A moment hierarchy for spins 3/2 on a 12-site fragment of the square lattice

All 12 sites have spin s = 3/2. H = Σ J Sᵢ·Sⱼ over 16 bonds:
J = 1 on 1–2, 1–4, 2–5, 3–4, 3–7, 4–5, 4–8, 5–6, 5–9, 6–10, 7–8, 8–9, 8–11, 9–10, 9–12, 11–12
It has 1.7×10⁷ states and 8 site symmetries. Enclose its ground-state energy E₀.

Bounds are rounded outwards (lower ones down, upper ones up). Gaps and percentages come from the printed bounds.

Luttinger–Tisza. As a matrix, J + diag(μ) ⪰ 0 for μ = 2 on {1,2,3,6,7,10,11,12} and 4 on {4,5,8,9}. Then H + ½Σ μSᵢ² is a sum of squares, and E₀ ≥ −½Σ μ s(s+1) = −½(8×2×3.75 + 4×4×3.75) ≥ −60.000. With s² instead, unentangled states have ⟨H⟩ ≥ −36.000.

Or split H into solvable pieces and their symmetry images, and add up the minima. S(A) sums the spins on the sites A:
  0.5 S₄·S(1,3,5,8) ≥ −0.5×(3/2)×(6 + 1) = −5.25; likewise S₅·S(2,4,6,9), S₈·S(4,7,9,11) and S₉·S(5,8,10,12)
  0.5 S₁·S(2,4) ≥ −0.5×(3/2)×(3 + 1) = −3 [8 images]
Pairs in several pieces get their full J: 2×0.5 = 1 on 1–2, 1–4, 4–5 (and pairs equivalent by symmetry). So E₀ ≥ −4×5.25 − 8×3 = −45. Luttinger–Tisza's optimum would make 0.5 S₄·S(1,3,5,8) ≈ −7.5, below its minimum.

From above, couple spins of sizes a and b to c (a ⊗ b → c), step by step. In a coupled state Sᵢ acts as gᵢS(A) (projection theorem), with g = 1 at first. Joining A to B adds the energy K times the product S(A)·S(B), where K = Σ J gᵢgⱼ over the bonds between them:
  Align S(1,3) to 3: g = 1/2.
  Align S(2,4,6,7,11) to 15/2: g = 1/5.
  Align S(5,8,10,12) to 6: g = 1/4.
  S(5,8,10,12) with S₉, 6 ⊗ 3/2 → 9/2: product (24.75 − 42 − 3.75)/2 = −10.5, K = 4×1×(1/4) = 1, energy −10.5; g scales by (42 − 10.5)/24.75 = 14/11 and −3/11.
  S(1,3) with S(5,8,9,10,12), 3 ⊗ 9/2 → 15/2: product (63.75 − 12 − 24.75)/2 = 13.5, K = 0, energy 0; g scales by (12 + 13.5)/63.75 = 2/5 and 3/5.
  S(1,3,5,8,9,10,12) with S(2,4,6,7,11), 15/2 ⊗ 15/2 → 0: product (0 − 63.75 − 63.75)/2 = −63.75, K = 4×1×(1/5)×(1/5) + 8×1×(21/110)×(1/5) = 128/275, energy −1632/55.
So E₀ ≤ −10.5 − 1632/55 = −4419/110, with S = 0.

Matrix-product states of spin 0 keeping 10, 30 and 100 multiplets (1 s) certify E₀ ≤ −42.709, −42.739 and −42.739. From below, minimize ⟨H⟩ over moments that obey ⟨O†O⟩ ≥ 0 for O in a growing span of operators, and two commutator conditions that any ground state meets. Quadratics are Sᵢ·Sⱼ, Sᵢ×Sⱼ and the symmetric traceless tensors SᵢᵃSⱼᵇ (also with i = j). Gaps are relative to the best trial energy, −42.739:
  the identity and the 12 spins, which is Luttinger–Tisza with the best μ (12 moments, <0.1 s): E₀ ≥ −60.000, gap 40%
  + quadratics on the 16 bonds (93 moments, <0.1 s): E₀ ≥ −43.384, gap 1.5%
  + quadratics on 38 pairs within distance 2 (237 moments, 0.2 s): E₀ ≥ −42.934, gap 0.46%
  + quadratics on all 66 pairs (321 moments, 0.5 s): E₀ ≥ −42.904, gap 0.39%
  + ⟨[H, Sᵢ·Sⱼ×Sₖ]⟩ = 0 (321 moments, 0.3 s): E₀ ≥ −42.879, gap 0.33%
  + ⟨[O†, [H, O]]⟩ ≥ 0 (321 moments, 1 s): E₀ ≥ −42.843, gap 0.24%
  + Sᵢ(Sⱼ·Sₖ) and Sᵢ·Sⱼ×Sₖ on connected sites (1117 moments, 3 s): E₀ ≥ −42.755, gap 0.037%
So −3.5630 ≤ E₀/12 ≤ −3.5615. Entanglement gains at least −36 + 42.739 = 6.739, and the enclosure's width, 0.016, is 0.24% of that.

The quadratics gain 17.096 in reaching −42.904. That bound falls to −44.144 (7% of the gain lost) without Sᵢ·Sⱼ, falls to −51.503 (50% of the gain lost) without Sᵢ×Sⱼ and barely changes without the tensors.

Uncertified mean ⟨Sᵢ·Sⱼ⟩ in the last relaxation (trial state in brackets), for 50 of the 66 pairs:
  distance 1: −3.06 (−3.06) on 4 pairs like 1–2, −2.60 (−2.60) on 8 pairs like 1–4, −2.42 (−2.42) on 4 pairs like 4–5
  distance 2: 1.95 (1.95) on 4 pairs like 1–3, 2.14 (2.14) on 8 pairs like 1–5, 1.93 (1.93) on 8 pairs like 1–8, 2.00 (2.00) on 2 pairs like 4–9
  distance 3: −1.96 (−1.97) on 8 pairs like 1–6
  distance 4: 1.83 (1.83) on 4 pairs like 1–10
The pieces' gap of 5.3% arises as the trial state's unrounded correlations give 0.5 S₄·S(1,3,5,8) ≈ −5.02 against −5.25 and 0.5 S₁·S(2,4) ≈ −2.83 against −3.

With ⟨H⟩ at most the trial energy, quadratics and commutators certify that in any ground state ⟨Sᵢ·Sⱼ⟩, averaged over the 4 pairs like 4–5, is in [−2.46, −2.36], below the unentangled limit −2.25. Likewise S(S+1) ≤ 0.7, so the total spin is 0. As no loop is frustrated, Lieb–Mattis agrees.